Glauber dynamics of the Ising antiferromagnet in a field on the three-leg tube

Every site of the three-leg tube (each site has 2 leg bonds and 2 rung bonds) has a spin + or −. A configuration's weight has a factor 2/5 per leg bond with equal spins, 2/3 per rung bond with equal spins and 5 per +. At rate 1 each site is redrawn given the rest. Bound the generator's least nonzero decay rate Δ, for all large periodic systems whose length is a multiple of 6 cells.

All bounds and ranges are rounded outwards (lower limits down, upper ones up). The percentage width comes from the printed bounds.

Dobrushin's bound. A one-site difference between two coupled copies heals at rate 1. It spreads to a neighbour no faster than its influence, the total variation by which it changes that neighbour's law. So Δ ≥ 1 − Σ influence. Throughout, outside neighbours are treated as independent, even if shared or adjacent, which only adds cases. A site's law, as one neighbour (the partner) changes, with one row for each value of its odds:
other neighbours | odds +:− without the partner | P(+) if the partner is +, − | influence (decimals rounded up)
leg bond:
leg +, rung ++ | 8:9 | 16/61, 20/29 | 756/1769
leg +, rung +− | 2:1 | 4/9, 5/6 | 7/18
leg +, rung −− | 9:2 | 9/14, 45/49 | 27/98
leg −, rung ++ | 50:9 | 20/29, 125/134 | 945/3886
leg −, rung +− | 25:2 | 5/6, 125/129 | 35/258
leg −, rung −− | 225:8 | 45/49, 1125/1141 | 540/7987
rung bond:
leg ++, rung + | 8:15 | 16/61, 4/9 | 100/549
leg ++, rung − | 6:5 | 4/9, 9/14 | 25/126
leg +−, rung + | 10:3 | 20/29, 5/6 | 25/174
leg +−, rung − | 15:2 | 5/6, 45/49 | 25/294
leg −−, rung + | 125:6 | 125/134, 125/129 | 625/17286
leg −−, rung − | 375:8 | 125/129, 1125/1141 | 0.0170
With the largest influences rounded up, 1 − (2·0.4274 + 2·25/126) is about −0.25, so it fails.

Pairs. Minus the generator is a sum H of projectors hₓ = 1 − (conditional average over site x), which commute unless adjacent, so H² ≥ H + Σ{h,h′} over bonds. Also {h,h′} ≥ −c(h + h′), with c the two sites' maximal correlation given the rest. The largest distinct values:
bond | their odds without each other | joint weights | c²
leg | 8:9, 8:9 | [[64,180], [180,81]] | 27216²/(244·261·244·261) = 0.1826
rung | 6:5, 6:5 | [[36,45], [45,25]] | 1125²/(81·70·81·70) = 625/15876
So the largest c on each bond equals the largest influence, and this gains nothing on Dobrushin.

The coefficient of h may depend on the other sites, which h leaves alone. An exact check shows {h,h′} + ah + a′h′ ≥ 0 with these a, listed by the site's odds without its partner, for partner +, −:
leg bond: 8:9 → 0.349, 0.4937; 9:2 → 0.2347, 0.5974; 50:9 → 0.2252, 0.4557; 25:2 → 0.1237, 0.4575; 225:8 → 0.0617, 0.456; 2:1 → 0.311, 0.5968
rung bond: 8:15 → 0.1436, 0.2004; 10:3 → 0.1332, 0.1873; 15:2 → 0.0774, 0.1631; 125:6 → 0.0369, 0.0535; 375:8 → 0.0168, 0.0366; 6:5 → 0.1628, 0.2579
Over its bonds, a site's a add up, for example, to 2·0.349 + 2·0.1436 = 0.9852 amid leg ++, rung ++; 2·0.311 + 0.2004 + 0.1628 = 0.9852 amid leg ++, rung +−; 0.4937 + 0.2252 + 2·0.1332 = 0.9853 amid leg +−, rung ++; 0.1237 + 0.5968 + 0.1873 + 0.0774 = 0.9852 amid leg +−, rung +−; 2·0.2347 + 2·0.2579 = 0.9852 amid leg ++, rung −−; 0.5974 + 0.0617 + 2·0.1631 = 0.9853 amid leg +−, rung −−; 2·0.4557 + 2·0.0369 = 0.9852 amid leg −−, rung ++. The largest possible sum is 0.9853, so Δ ≥ 0.0147.

Clusters. A semidefinite program shares the products in H² among the bonds and the connected sets of k sites, so that each set's Σb{h,h′} + Σah is ≥ 0 for every boundary. Then Δ ≥ 1 − Σa, summed over the sets that contain a site.
k | shapes | boundary cases | Δ ≥ (each a constant) | Δ ≥ (each a depends on the neighbours) | unknowns in the latter | seconds
2 | 2 | 42 | fails (≈ −0.25) | 0.0149 | 24 | 0.03
3 | 3 | 259 | 0.0661 | 0.175 | 100 | 0.4
4 | 7 | 1645 | 0.0984 | 0.187 | 273 | 18
Without the positive products of non-neighbours, k = 4 gives 0.166.

Upper bound. Δ ≤ ⟨H²⟩/⟨H⟩ for any test function. Take Σεₓuₓ, with u = 1, −1 on +, − and ε having phases in multiples of π/3 whose differences have mean cosine −1 on leg bonds and −1/2 on rung bonds (averaging over the pattern's symmetric images gives every such bond that mean). With dₓ = hₓuₓ, the ratio is 1 + 2Σ_bonds Re(ε*ε′)⟨dd′⟩/Σ_sites |ε|²⟨d²⟩. Each average lies between its extremes over all boundary conditions of a surrounding patch:
patch | ⟨d²⟩ | ⟨dd′⟩ leg | ⟨dd′⟩ rung | Δ ≤
8 sites (0.01 s) | 0.416 to 0.849 | 0.13 to 0.307 | 0.049 to 0.146 | 0.637
10 sites (0.01 s) | 0.451 to 0.794 | 0.136 to 0.28 | 0.052 to 0.133 | 0.592
14 sites (0.02 s) | 0.535 to 0.744 | 0.147 to 0.229 | 0.062 to 0.102 | 0.522
20 sites (0.5 s) | 0.615 to 0.705 | 0.179 to 0.218 | 0.079 to 0.0954 | 0.381
Per cell, the last is 1 + (−6·0.179 − 3·0.079)/(3·0.705). So 0.187 ≤ Δ ≤ 0.381, a width of 51% of the upper bound.